Order of two Bloch levels at Γ in a body-centred orthorhombic lattice with space group Imm2

A particle in the infinite continuum has H = −∇² + V, with

V = 0.6 C₁ + 0.4 C₂ + 0.3 C₃
C₁ = cos y cos z
C₂ = cos y sin z
C₃ = cos x sin z

The coordinates are the phases bᵢ·r of the conventional cell's reciprocal basis, so ∇² = ∂x² + 0.75∂y² + 1.25∂z², with energies in units of ħ²b₁²/2m. Reciprocal vectors G = (h, j, l) have integer entries with h + j + l even, and |G|² = h² + 0.75j² + 1.25l².

At Bloch vector k = (0, 0, 0), sector A is even under (x, y, z) → (x, −y, z), and odd under (−x, y, z). Sector B is odd under (−x, y, z) and (x, −y, z). Bound their lowest levels, E_A and E_B, and Δ = E_B − E_A.

Bounds and percentage ranges are rounded outwards (lower limits down, upper ones up). Percentages and bounds on Δ come from the printed numbers.

Term by term V ≥ −(0.6×1 + 0.4×1 + 0.3×1) = −1.3, and subdividing the cell proves V ≥ v = −0.923.

Sector A has symmetrized waves of kinetic energy 1.75, 2.25, 2.25, …, of which nine are needed.

function | kinetic energy t | mean square
f₁ = sin x cos y | 1.75 | 1/4
f₂ = sin x sin z | 2.25 | 1/4
f₃ = sin x cos z | 2.25 | 1/4
f₄ = sin x cos 2y sin z | 5.25 | 1/8
f₅ = sin x cos 2y cos z | 5.25 | 1/8
f₆ = sin 2x cos y sin z | 6 | 1/8
f₇ = sin x cos y sin 2z | 6.75 | 1/8
f₈ = sin x cos y cos 2z | 6.75 | 1/8
f₉ = sin 2x sin 2z | 9 | 1/4

C₁f₁ = (1/2) f₃ + (1/2) f₅
C₂f₁ = (1/2) f₂ + (1/2) f₄
C₃f₁ = (1/2) f₆
Vf₁ = 0.2 f₂ + 0.3 f₃ + 0.2 f₄ + 0.3 f₅ + 0.15 f₆
C₁f₃ = (1/2) f₁ + (1/2) f₈
C₂f₃ = (1/2) f₇
C₃f₃ = (1/4) f₉
Vf₃ = 0.3 f₁ + 0.2 f₇ + 0.3 f₈ + 0.075 f₉

So f₁ has energy θ = 1.75, and squared couplings (after normalization) w₂ = 0.2² = 0.04, w₃ = 0.3² = 0.09, w₄ = 0.2²/2 = 0.02, w₅ = 0.3²/2 = 0.045 and w₆ = 0.15²/2 = 0.01125. Orthogonal to f₁ and f₃, H ≥ t + v ≥ 2.25 − 0.923 = 1.327. So E = 1.228 is a lower bound if the Schur complement of H − E on f₁ and f₃ is nonnegative. Each other function lowers that by at most the product of its couplings over t + v − E, which leaves 1/4 × [[a, b], [b, c]], with
a = 0.522 − 0.04/0.099 − 0.065/3.099 − 0.01125/3.849 ≥ 0.094
c = 1.022 − 0.065/4.599 − 0.005625/6.849 ≥ 1.007
b = 0.3
As a > 0 and ac ≥ b², E_A ≥ 1.228. From above, f₁ + u f₃ has energy (1.75 + 0.6 u + 2.25 u²)/(1 + u²), and u = −0.47 gives E_A ≤ 1.610.

Sector B starts at t = 1.75, 5.25, 5.25, …, of which ten are needed.

function | t | mean square
g₁ = sin x sin y | 1.75 | 1/4
g₂ = sin x sin 2y cos z | 5.25 | 1/8
g₃ = sin x sin 2y sin z | 5.25 | 1/8
g₄ = sin 2x sin y sin z | 6 | 1/8
g₅ = sin x sin y cos 2z | 6.75 | 1/8
g₆ = sin x sin y sin 2z | 6.75 | 1/8
g₇ = sin x sin 3y | 7.75 | 1/4
g₈ = sin 2x sin 2y sin 2z | 12 | 1/8
g₉ = sin x sin 3y cos 2z | 12.75 | 1/8
g₁₀ = sin x sin 3y sin 2z | 12.75 | 1/8

C₁g₁ = (1/2) g₂
C₂g₁ = (1/2) g₃
C₃g₁ = (1/2) g₄
Vg₁ = 0.3 g₂ + 0.2 g₃ + 0.15 g₄
C₁g₂ = (1/4) g₁ + (1/4) g₅ + (1/4) g₇ + (1/4) g₉
C₂g₂ = (1/4) g₆ + (1/4) g₁₀
C₃g₂ = (1/4) g₈
Vg₂ = 0.15 g₁ + 0.15 g₅ + 0.1 g₆ + 0.15 g₇ + 0.075 g₈ + 0.15 g₉ + 0.1 g₁₀

Here θ = 1.75, and w₂ = 0.3²/2 = 0.045, w₃ = 0.2²/2 = 0.02 and w₄ = 0.15²/2 = 0.01125. Keeping g₁ and g₂, with E = 1.7261 below 5.25 − 0.923:
a = 0.0239 − 0.02/2.6009 − 0.01125/3.3509 ≥ 0.01285
c = 1.76195 − 0.01625/4.1009 − 0.0225/5.1009 − 0.0028125/9.3509 − 0.01625/10.1009 ≥ 1.75166
b = 0.15
As a > 0 and ac ≥ b², E_B ≥ 1.7261. From above, g₁ + u g₂ has energy (1.75 + 0.3 u + 2.625 u²)/(1 + 0.5 u²), and u = −0.085 gives E_B ≤ 1.7372.

So far 0.1161 ≤ Δ ≤ 0.5092, which already puts A lower. Now let P project on a sector's n functions of least kinetic energy, listed above or not. Ritz's upper bound ignores the rest. Schur's lower bound keeps the couplings to them, but lowers V to −0.923 among them. Aronszajn's lowers W = V + 0.923 ≥ 0 to WP(PWP)⁻¹PW, and also bounds the second level, which Temple's inequality needs.

sector | n | Ritz (upper) | Schur | Aronszajn | Temple | (upper − best lower)/splitting | time
A | 1 | 1.75 | 1.11 | 1.22 | no bound | 283% | 3 ms
A | 3 | 1.562 | 1.536 | 1.537 | 1.446 | 13% | 2 ms
A | 8 | 1.5451 | 1.5409 | 1.5410 | 1.5185 | 2.2% | 2 ms
A | 21 | 1.541639 | 1.541619 | 1.541620 | 1.541351 | 0.010% | 3 ms
A | 50 | 1.54162138 | 1.54162137 | 1.54162137 | 1.54162115 | 5.3×10⁻⁶% | 5 ms
B | 1 | 1.750 | 1.721 | 1.722 | 1.720 | 15% | 3 ms
B | 3 | 1.7316 | 1.7280 | 1.7280 | 1.7279 | 1.9% | 3 ms
B | 7 | 1.72888 | 1.72876 | 1.72876 | 1.72867 | 0.064% | 4 ms
B | 16 | 1.72878086 | 1.72878042 | 1.72878043 | 1.72877936 | 0.00023% | 4 ms

Hence 0.18715905 ≤ Δ ≤ 0.18715949, and A is lower. Among all the levels at this k (uncertified), E_A is band 3 and E_B is band 5.

First-order perturbation theory gives Δ = 0, missing the splitting. Second order gives 1.75 − 0.13/0.5 − 0.065/3.5 − 0.01125/4.25 ≈ 1.4687815 for A, which is provably too low, by about 39% of |Δ|. For B it gives 1.75 − 0.065/3.5 − 0.01125/4.25 ≈ 1.7287815, which is provably too high, by 0.00034% to 0.00058% of |Δ|.

Against E_A ≈ 1.541621, at n = 8 the Ritz value, 1.545024, is 0.003403 too high and the Schur bound, 1.540905, is 0.000716 too low. The omitted part of the state has mean kinetic energy 6.9 and mean potential −0.02 (uncertified), where the bound assumes −0.923. Giving every omitted function the least of their kinetic energies, 6.75, makes the Schur bound 1.540734, which multiplies its error by 1.2. Using the floor −1.3 instead makes the Schur bound 1.540512, which multiplies its error by 1.5.